Moment hierarchy for the spin-1/2 Heisenberg model on a six-coordinated tetragonal net, J = (0.3, 0.2, 1)

Spins 1/2 sit on an infinite six-coordinated tetragonal net. Its 3D cell has four sites (A1 to A4), and A4(0,0,−1) is A4 shifted by (0,0,−1) cells. Each cell's twelve bonds form three symmetry classes:
class 1, J₁ = 0.3: A1–A2, A1–A3, A2–A4(0,0,−1), A3–A4 (making chains)
class 2, J₂ = 0.2: A1–A4(0,−1,0), A1–A4(0,−1,−1), A2–A3(1,0,0), A2–A3(1,0,−1) (making chains)
class 3, J₃ = 1: A1–A1(0,0,1), A2–A2(0,0,1), A3–A3(0,0,1), A4–A4(0,0,1) (making chains)
H = Σ J Sᵢ·Sⱼ counts each bond once, with ħ = 1. Bound the ground-state energy per site, e.

Bounds and proved ranges are rounded outwards (lower ends down, upper ends up). Gaps and percentages come from the printed numbers.

Let c₁, c₂, c₃ be the means of ⟨S·S⟩ over each class. Then e = 0.3 c₁ + 0.2 c₂ + c₃. Squares give a first bound. Their four-spin terms cancel by S×S = iS, and an unbonded pair is given its extreme S·S.
Let S be A1's spin, and L₁ the sum over A2, A3, L₂ the sum over A4(0,−1,0), A4(0,−1,−1) and L₃ the sum over A1(0,0,1), A1(0,0,−1). For U = −2.18 S − 0.13 L₁ − 0.06 L₂ − 0.5 L₃ + iS×(0.24 L₁ + 0.13 L₂ + L₃) and V = 1.09 + S·(0.24 L₁ + 0.13 L₂ + L₃),
  0 ≤ U†·U + V² = 4.7524 + 2.0164 S·L₁ + 1.0793 S·L₂ + 6.72 S·L₃ + 0.0601 L₁² + 0.0624 L₁·L₂ + 0.49 L₁·L₃ + 0.016275 L₂² + 0.255 L₂·L₃ + L₃².
On average S·L₁ = 2c₁, S·L₂ = 2c₂, S·L₃ = 2c₃, L₁² ≤ 2, L₁·L₂ ≤ 1, L₁·L₃ ≤ 1, L₂² = 1.5 + 2c₃, L₂·L₃ ≤ 0.5 + 2c₂ and L₃² ≤ 2, so 4.0328 c₁ + 2.6686 c₂ + 13.47255 c₃ ≥ −606153/80000.
Multiplying by 0.07422 gives e ≥ −0.56236 + R, with the remainder R = 0.00069 c₁ + 0.00194 c₂ + 0.00007 c₃ (rounded away from zero). Since c₁ ≥ −3/4, c₂ ≥ −3/4 and c₃ ≥ −3/4, R ≥ −0.00203. So e ≥ −0.5644.

Any state bounds e from above. These repeat a unit along the given cell vectors, perhaps with commuting or disjoint gates on top, so that interval arithmetic can evaluate them on the infinite lattice.
optimized unit | repeated by | e ≤
eight unentangled spins | (1,0,0) (0,1,1) (0,0,2) | −0.3030
eight spins with 24 commuting gates exp(−iθSᶻSᶻ), one a bond, in local axes | (1,0,0) (0,1,1) (0,0,2) | −0.4385
two 12-site clusters | (1,0,0) (0,1,3) (0,1,−3) | −0.4364
one 16-site cluster joined by four 4-site gates | (1,0,1) (0,1,1) (0,0,4) | −0.4613

The matrix ⟨P†Q⟩ over any list of operators is positive semidefinite in every state. A ground state averaged over symmetries keeps its energy, so entries can be equated under translations and 8 point operations, and many vanish or coincide by spin symmetries and time reversal. Optimizing over the remaining entries, or moments, is a semidefinite program, whose dual certificate is verified in interval arithmetic. The list is centred on A1, with 1 included, and reach is the sum of an operator's sites' distances from the centre, in bonds. For example, with A1, A2, A4(0,−1,0) as sites 0 to 2, the matrix's real part, summed over components, includes
P \ Q | S₀ | S₁ | S₂ | iS₀×S₁ | iS₀×S₂
S₀ | 3/4 | c₁ | c₂ | −c₁ | −c₂
S₁ | c₁ | 3/4 | ⟨S₁·S₂⟩ | c₁ | 0
S₂ | c₂ | ⟨S₁·S₂⟩ | 3/4 | 0 | c₂
iS₀×S₁ | −c₁ | c₁ | 0 | 3/8 − (1/2)c₁ | (1/2)⟨S₁·S₂⟩
iS₀×S₂ | −c₂ | 0 | c₂ | (1/2)⟨S₁·S₂⟩ | 3/8 − (1/2)c₂

rung | operators added (how many) | moments | e ≥ | relative gap to −0.4613 | uncertified c₁, c₂, c₃ | seconds
1 | Sᵢ to reach 1 (7) | 10 | −0.9788 | 112% | −0.75, −0.04, −0.75 | <0.1
2 | Sᵢ to reach 2 (25) | 48 | −0.9178 | 99% | −0.55, −0.06, −0.74 | <0.1
3 | Sᵢ·Sⱼ on bonds to reach 4 (46) | 227 | −0.6477 | 40% | −0.33, −0.03, −0.54 | <0.1
4 | Sᵢ×Sⱼ on bonds to reach 3 (33) | 451 | −0.5148 | 12% | −0.18, −0.03, −0.46 | 0.1
5 | rank-2 SᵢSⱼ on bonds to reach 3 (33) | 451 | −0.5148 | 12% | −0.18, −0.03, −0.46 | 0.1
6 | products of spins two steps apart to reach 2 (90) | 1294 | −0.5086 | 10% | −0.17, −0.02, −0.45 | 0.9
7 | three-spin products to reach 2 (60) | 1294 | −0.5042 | 9.3% | −0.17, −0.02, −0.45 | 1
8 | Sᵢ to reach 3 (63); Sᵢ·Sⱼ on bonds to reach 6 (132); Sᵢ×Sⱼ on bonds to reach 4 (46); rank-2 SᵢSⱼ on bonds to reach 4 (46); three-spin products to reach 3 (164) | 4104 | −0.4970 | 7.7% | −0.16, −0.02, −0.45 | 27
Rank 2 is the symmetric traceless part of the tensor product, and pairs two steps apart get all three products. Three-spin products live on connected triples, as Sᵢ(Sⱼ·Sₖ) and Sᵢ·(Sⱼ×Sₖ). The levels of a two-arm star require 2c₃ ≥ −1, but rungs 1, 2 and 3 have −1.50, −1.48 and −1.08. Rung 4 has −0.92.

Starting from rung 7's −0.5042, each group of operators is either dropped or extended by one shell, and the extensions' gains were used to choose rung 8:
operators | e ≥ if dropped | next reach (how many) | moments | e ≥ if extended
Sᵢ | −0.5158 | 3 (63) | 1800 | −0.5029
Sᵢ·Sⱼ on bonds | −0.5045 | 5 (104) | 2025 | −0.5029
Sᵢ×Sⱼ on bonds | −0.5156 | 4 (46) | 1612 | −0.5040
rank-2 SᵢSⱼ on bonds | −0.5042 | 4 (46) | 1612 | −0.5042
products of spins two steps apart | −0.5095 | 3 (168) | 2293 | −0.5039
three-spin products | −0.5086 | 3 (164) | 1539 | −0.4979
Dropping Sᵢ costs most, 0.0116 or 27% of that rung's gap. Of the extensions that were run, that of three-spin products gains most, 0.0063 or 15% of that rung's gap. Adding Sᵢ·Sⱼ on bonds gained 0.2701 at first, but only 0.0003 of that is lost by dropping them now.

Rung 8 raises the −0.5644 worked out above to −0.4970, with a separate certificate that isn't printed. So −0.4970 ≤ e ≤ −0.4613, which is 0.1583 to 0.1940 below the unentangled state's −0.3030. Diagonalizing 16 sites with periods (1,0,0) (0,1,2) (0,1,−2) gives an uncertified −0.5170, which the lower bound rules out for the infinite lattice. Minimizing and maximizing a mean under rung 7 and e ≤ −0.4613 bounds it too.
symmetry-averaged mean | rung 8, uncertified | best trial state | proved range
c₁ | −0.163 | −0.128 | −0.301 to 0.040
c₂ | −0.015 | 0.000 | −0.111 to 0.054
c₃ | −0.445 | −0.423 | −0.473 to −0.361
S·S on A1–A2(0,0,1) (2 steps) | 0.129 | not run | −0.083 to 0.220
S·S on A1–A4(0,−1,1) (2 steps) | 0.028 | not run | −0.176 to 0.175
S·S on A1–A2(0,0,2) (3 steps) | −0.132 | not run | −0.367 to 0.188
S·S on A1–A4(0,0,1) (3 steps) | −0.018 | not run | not run
S·S on A1–A1(1,0,1) (4 steps) | 0.058 | not run | not run

At other values of the spin S, rung 7 and a state with commuting gates, its repeating unit and angles chosen afresh for each row, give these bounds, beside the rung's uncertified means, all divided by S²:
S | e/S² ≥ | e/S² ≤ | relative gap | c₁ | c₂ | c₃ | S·S on A1–A2(0,0,1)
1 | −1.6044 | −1.4559 | 10% | −0.70 | −0.07 | −1.38 | 0.58
3/2 | −1.4700 | −1.3694 | 7.3% | −0.72 | −0.07 | −1.24 | 0.61
2 | −1.4051 | −1.3281 | 5.8% | −0.72 | −0.07 | −1.17 | 0.62
5/2 | −1.3671 | −1.3040 | 4.8% | −0.73 | −0.07 | −1.14 | 0.62
3 | −1.3421 | −1.2881 | 4.2% | −0.73 | −0.07 | −1.11 | 0.62